LiB⁷⁺ at a bond length of 3, lowest δ state: a lower bound from the local energy, built term by term

An electron moves around two fixed nuclei on the z axis: A, of charge 5, at z = −1.5, and B, of charge 3, at z = 1.5. The boron nucleus is A, not B. The electron's distances are a from A and b from B. E is the lowest level with angular momentum 2 about the z axis. In atomic units, without the constant Coulomb energy between A and B,
  H = −∇²/2 + V, with V = −5/a − 3/b.
A large variational calculation gives E ≈ −2.31319 (computed), and the continuum for this symmetry starts at 0. The task is to prove a lower bound without a basis set.

The configurations are |a − b| ≤ 3 ≤ a + b. Let c = (a² + b² − 9)/(2ab), the cosine of the angle between the directions to A and B. The lowest state is unique and has no nodes beyond those that its symmetry forces, so it is χ times a function of a and b, where χ = (x + iy)². As ∇²χ = 0, ∇²(χf) = χΔf, where Δf = ∇²f + 2∇χ·∇f/χ. Then
  |∇a|² = 1, |∇b|² = 1, ∇a·∇b = c, Δa = 6/a, Δb = 6/b.

The local energy of φ = χ exp(−S) is
  W = Hφ/φ = V + ΔS/2 − |∇S|²/2.
For any state ψ of this form, integration by parts gives ⟨ψ|H − W|ψ⟩ = ∫|∇ψ − ψ∇φ/φ|²/2 ≥ 0, so E ≥ inf W (Barta's inequality). Here S must be finite inside the region. It may have cusps, but no kink across a surface, which would add a delta function to W. W is concave in the coefficients of S, so optimizing them is a convex problem with one constraint for each configuration, and only a few constraints are active. Adding a multiple of f to S changes W at the rate Δf/2 − ∇S·∇f. It can raise the best bound by at most its coefficient times the sum of these rates, weighted by the active constraints' Lagrange multipliers. Limits are for ε → 0⁺. Where W diverges, the constraint is that its leading coefficient is not negative, and the rates are those of that coefficient. The rates use the printed coefficients. Multipliers and optimized values are only computed. The multipliers add up to 1, apart from those where W diverges, and negligible ones are left out. “Proved” means that W ≥ the bound, with its denominators cleared, was verified rigorously for all configurations by Bernstein subdivision. Proved bounds are rounded down, and the gaps and their percentages come from the bounds and E as printed.

Start with S = αa + βb, for which
  W = (3α − 5)/a + 3(β − 1)/b − α²/2 − β²/2 − αβc.
With β = 1 and α = 1.67, E ≥ −3.57 is proved, which leaves a gap of 1.3 to the computed E.
At the optimum, the active constraints are:
  (1) a = 2, b = 5 (on the axis, on the side of A): W = −α²/2 − αβ − β²/2 + 3α/2 + 3β/5 − 31/10, multiplier 1
  (2) a = 3 + ε, b = ε (at B): εW → 3β − 3, multiplier 0.69
  (3) a = ε, b = 3 + ε (at A): εW → 3α − 5, multiplier 0.39
Constraint (1) lies on a = b − 3, where
  W = 3(β − 1)/b − (α + β)²/2 + (3α − 5)/(b − 3).

Each new term comes from a scan of simple ones, with constants sized from the variational wave function. Every candidate in turn is added, with all the coefficients roughly optimized, and one is picked by how much of the gap it closes, with a penalty for a long Δf. The other candidates shown are sampled afterwards, favouring those that gain, but leaving out any that beat it or nearly tie. Pairs of the candidates shown are tried too, though some may be skipped. A pair is kept only if it looks clearly better than those tried that include the term picked and have no tiny coefficient. The search also tries dropping a term that it added earlier, or changing any constant in it. These tries are reported only when they are adopted.

Round 1. About 50 candidates are tried for a term γf, including these:
  f = (a − b)²/(5 + (a − b)²), Δf = 10(45 − 62a² + 124ab − 62b² − 3a⁴ + 12a³b − 18a²b² + 12ab³ − 3b⁴)/(ab(5 + a² − 2ab + b²)³).
  f = ln(5 + a² + b²), Δf = 4(44 + 5a² + 5b²)/(5 + a² + b²)².
  f = a²/(2 + a²), Δf = 4(14 + 3a²)/(2 + a²)³.
  f = ln(8 − a + b), Δf = −6/(a(8 − a + b)) + 6/(b(8 − a + b)) + 2(c − 1)/(8 − a + b)².
  f = ln(20 + a² + b²), Δf = 4(149 + 5a² + 5b²)/(20 + a² + b²)².
One more from the sample is left out, because its weighted sum of rates is unreliable.
With all the coefficients optimized again:
  f | rates at (1), (2), (3) | weighted sum | best γ | bound
  (a − b)²/(5 + (a − b)²) | −0.14, −0.46, −0.46 | −0.64 | −1.7 | −2.72
  ln(5 + a² + b²) | −0.77, 0, 0 | −0.77 | no gain (meaning under about 1% of what is left to gain)
  a²/(2 + a²) | −0.35, 0, 0 | −0.35 | no gain
  ln(8 − a + b) | −0.082, 0.6, −0.27 | 0.23 | 8.6 | −2.34
  ln(20 + a² + b²) | −0.52, 0, 0 | −0.52 | no gain
Keep ln(8 − a + b), so that S = αa + βb + γ ln(8 − a + b).
With γ = 8.6, β = −0.57 and α = 2.51, E ≥ −2.341 is proved, which leaves a gap of 0.028.
At the optimum, the active constraints are:
  (1) a = 1.64, b = 3.28 (on the side of A): multiplier 0.88
  (2) a = 3.26, b = 1.64 (on the side of B): multiplier 0.12

Round 2. About 45 candidates are tried for a term δf, including these:
  f = (a − b)³, Δf = −18a²/b + 66a + 18b²/a − 66b − 12ac + 12bc.
  f = a², Δf = 14. It makes ε²W → −2δ² at a = 1/ε + 3, b = 1/ε, so δ = 0.
  f = ln(a + b), Δf = 6/(a(a + b)) + 6/(b(a + b)) − 2(1 + c)/(a + b)².
  f = ln(50 + a² + b²), Δf = 4(359 + 5a² + 5b²)/(50 + a² + b²)².
  f = ab/(5 + ab), Δf = −5(45 − 35a² − 9ab − 35b² − 3a³b − 3ab³)/(ab(5 + ab)³).
With all the coefficients optimized again:
  f | rates at (1), (2) | weighted sum | best δ | bound
  (a − b)³ | −4.5, −3.2 | −4.3 | −0.0012 | −2.3351
  ln(a + b) | −0.058, −0.053 | −0.057 | −0.31 | −2.3220
  ln(50 + a² + b²) | 0.019, −0.0043 | 0.016 | 1.4 | −2.3187
  ab/(5 + ab) | −0.055, −0.015 | −0.050 | −0.15 | −2.3322
Keep ln(50 + a² + b²), so that S = αa + βb + γ ln(8 − a + b) + δ ln(50 + a² + b²).
With δ = 1.4, γ = 10.2, β = −0.876 and α = 2.6036, E ≥ −2.3188 is proved, which leaves a gap of 0.0056.
At the optimum, the active constraints are:
  (1) a = 2.69, b = 3.66 (on the side of A): multiplier 0.49
  (2) a = 1.16, b = 3.04 (on the side of A): multiplier 0.41
  (3) a = 2.8, b = 1.5 (on the side of B): multiplier 0.1

Round 3. About 45 candidates are tried for a term ηf, including these:
  f = 1/(a + b), Δf = −6/(a(a + b)²) − 6/(b(a + b)²) + 4(1 + c)/(a + b)³.
  f = (a − b)⁴, Δf = 24(a − b)³/a − 24(a − b)³/b + 24(1 − c)(a − b)².
  f = ab, Δf = 6a/b + 6b/a + 2c. It makes ε²W → −2η² at a = 1/ε + 3, b = 1/ε, so η = 0.
  f = b/(5 + a), Δf = 6/(b(5 + a)) − 6b/(a(5 + a)²) − 2c/(5 + a)² + 2b/(5 + a)³.
One more from the sample is left out, because its weighted sum of rates is unreliable.
With all the coefficients optimized again:
  f | rates at (1), (2), (3) | weighted sum | best η | bound
  1/(a + b) | 0.043, −0.036, −0.020 | 0.0043 | 0.12 | −2.3184
  (a − b)⁴ | 5.3, 18, 5.7 | 11 | 0.000099 | −2.3178
  b/(5 + a) | −0.026, −0.012, 0.15 | −0.0027 | no gain
Keep (a − b)⁴, so that S = αa + βb + γ ln(8 − a + b) + δ ln(50 + a² + b²) + η(a − b)⁴.
With η = 0.0001, δ = 1.4, γ = 10.3, β = −0.89 and α = 2.6154, E ≥ −2.3181 is proved, which leaves a gap of 0.0049.
At the optimum, the active constraints are:
  (1) a = 2.55, b = 3.41 (on the side of A): multiplier 0.604
  (2) a = 1.14, b = 3 (on the side of A): multiplier 0.31
  (3) a = 2.7, b = 1.5 (on the side of B): multiplier 0.08
  (4) a = 0.2, b = 3.2 (on the axis, on the side of A): multiplier 0.006

Round 4. About 40 candidates are tried for a term ζf, including these:
  f = ln(2 + ab), Δf = 6a/(b(2 + ab)) + 6b/(a(2 + ab)) + 2c/(2 + ab) − a²/(2 + ab)² − b²/(2 + ab)² − 2abc/(2 + ab)².
  f = ln(0.5 + a), Δf = 6/(a(0.5 + a)) − 1/(0.5 + a)².
  f = ln(20 + ab), Δf = −5(36 − 28a² − 28b² − a³b − ab³)/(ab(20 + ab)²).
  f = (a − b)⁵, Δf = 30(a − b)⁴/a − 30(a − b)⁴/b + 40(1 − c)(a − b)³.
  f = ln(a + b).
  f = b/(5 + a).
  f = (a − b)²/(1 + (a − b)²), Δf = 2(9 − 34a² + 68ab − 34b² − 3a⁴ + 12a³b − 18a²b² + 12ab³ − 3b⁴)/(ab(1 + a² − 2ab + b²)³).
With all the coefficients optimized again:
  f | rates at (1), (2), (3), (4) | weighted sum | best ζ | bound
  ln(2 + ab) | −0.34, 0.45, 0.38, 15 | 0.055 | 0.074 | −2.3166
  ln(0.5 + a) | −0.25, 0.40, −0.10, 18 | 0.073 | 0.022 | −2.3172
  ln(20 + ab) | −0.100, 0.139, 0.121, 2.06 | 0.0047 | 0.51 | −2.3162
  (a − b)⁵ | −6.7, −71, 18, 5700 | 9.6 | 0.000019 | −2.3177
  ln(a + b) | −0.202, 0.257, 0.192, 3.41 | −0.0065 | −0.12 | −2.3171
  b/(5 + a) | −0.0120, −0.00359, 0.165, −1.75 | −0.0057 | −0.37 | −2.3166
  (a − b)²/(1 + (a − b)²) | −0.080, −0.28, −0.99, −0.84 | −0.22 | −0.00062 | −2.3177
Keep ln(20 + ab), so that S = αa + βb + γ ln(8 − a + b) + δ ln(50 + a² + b²) + η(a − b)⁴ + ζ ln(20 + ab).
With ζ = 0.5, η = 0.00025, δ = 0.96, γ = 9.06, β = −0.747 and α = 2.4453, E ≥ −2.3163 is proved, which leaves a gap of 0.0031.
At the optimum, the active constraints are:
  (1) a = 2.34, b = 3.68 (on the side of A): multiplier 0.597
  (2) a = 1.25, b = 2.76 (on the side of A): multiplier 0.3
  (3) a = 2.7, b = 1.2 (on the side of B): multiplier 0.07
  (4) a = 0.7, b = 3.7 (on the axis, on the side of A): multiplier 0.03
  (5) a = 1.3, b = 4.3 (on the axis, on the side of A): multiplier 0.003

Round 5. About 35 candidates are tried for a term κf, including these:
  f = (a − b)²/(5 + (a − b)²).
  f = a²/(20 + a²), Δf = 14/(20 + a²) − 22a²/(20 + a²)² + 8a⁴/(20 + a²)³.
  f = b/(0.5 + a), Δf = 6/(b(0.5 + a)) − 6b/(a(0.5 + a)²) − 2c/(0.5 + a)² + 2b/(0.5 + a)³.
  f = (a − b)⁵.
With all the coefficients optimized again:
  f | rates at (1), (2), (3), (4), (5) | weighted sum | best κ | bound
  (a − b)²/(5 + (a − b)²) | 0.0091, −0.070, −0.57, −0.53, −0.25 | −0.072 | −0.025 | −2.3151
  a²/(20 + a²) | −0.0728, 0.117, −0.00575, 0.200, 0.0676 | −0.0026 | −0.034 | −2.3161
  b/(0.5 + a) | 0.16, 0.19, 0.61, −5.5, −0.73 | 0.028 | no gain
  (a − b)⁵ | −21, −65, 24, 1400, 650 | 14 | 0.000099 | −2.3148
Keep (a − b)⁵, so that S = αa + βb + γ ln(8 − a + b) + δ ln(50 + a² + b²) + η(a − b)⁴ + ζ ln(20 + ab) + κ(a − b)⁵.
With κ = 0.0001, ζ = 0.56, η = 0.00065, δ = 0.9, γ = 9.01, β = −0.743 and α = 2.438, E ≥ −2.31487 is proved, which leaves a gap of 0.0017.
At the optimum, the active constraints are:
  (1) a = 2.52, b = 3.48 (on the side of A): multiplier 0.54
  (2) a = 1.4, b = 2.6 (on the side of A): multiplier 0.22
  (3) a = 0.87, b = 3.15 (on the side of A): multiplier 0.12
  (4) a = 1.66, b = 4.22 (on the side of A): multiplier 0.08
  (5) a = 2.96, b = 1.03 (on the side of B): multiplier 0.04

Round 6. About 30 candidates are tried for a term νf, including these:
  f = ln(2 + a), Δf = 6/(a(2 + a)) − 1/(2 + a)².
  f = a/(a + b), Δf = 6/(a(a + b)) − 2(4 + c)/(a + b)² − 6a/(b(a + b)²) + 4a(1 + c)/(a + b)³.
  f = ln(20 + a²), Δf = 14/(20 + a²) − 4a²/(20 + a²)².
  f = a²/(2 + a²).
  f = (a − b)⁶, Δf = 36(a − b)⁵/a − 36(a − b)⁵/b + 60(1 − c)(a − b)⁴.
  f = (a − b)³.
With all the coefficients optimized again:
  f | rates at (1), (2), (3), (4), (5) | weighted sum | best ν | bound
  ln(2 + a) | −0.156, 0.132, 0.538, −0.0679, −0.0587 | 0.0016 | no gain
  a/(a + b) | −0.037, 0.0036, 0.28, 0.0095, −0.34 | 0.0016 | no gain
  ln(20 + a²) | −0.0937, 0.113, 0.189, 0.0170, −0.0256 | −0.0027 | −0.015 | −2.31477
  a²/(2 + a²) | −0.144, 0.0881, 0.761, −0.149, −0.0584 | 0.019 | 0.0077 | −2.31471
  (a − b)⁶ | 12.7, 68.5, −6.03, −335, 16.8 | −4.9 | no gain
  (a − b)³ | −3.2, −8.6, 14, 14, −14 | −1.4 | −0.00054 | −2.31445
Keep (a − b)³, so that S = αa + βb + γ ln(8 − a + b) + δ ln(50 + a² + b²) + η(a − b)⁴ + ζ ln(20 + ab) + κ(a − b)⁵ + ν(a − b)³.
With ν = −0.0005, κ = 0.00008, ζ = 0.57, η = 0.00046, δ = 0.88, γ = 8.987, β = −0.7413 and α = 2.4373, E ≥ −2.31449 is proved, which leaves a gap of 0.0013.

In all, S = 2.4373a − 0.7413b + 8.987 ln(8 − a + b) + 0.88 ln(50 + a² + b²) + 0.00046(a − b)⁴ + 0.57 ln(20 + ab) + 0.00008(a − b)⁵ − 0.0005(a − b)³
gives E ≥ −2.31449. The gap is 0.10% of the first one, and 0.056% of the binding energy. Optimized, all the terms give −2.31445, and leaving out one that was added earlier would give:
  without ln(8 − a + b): −2.344
  without ln(50 + a² + b²): −2.3201
  without (a − b)⁴: −2.31507
  without ln(20 + ab): −2.3177
  without (a − b)⁵: −2.31513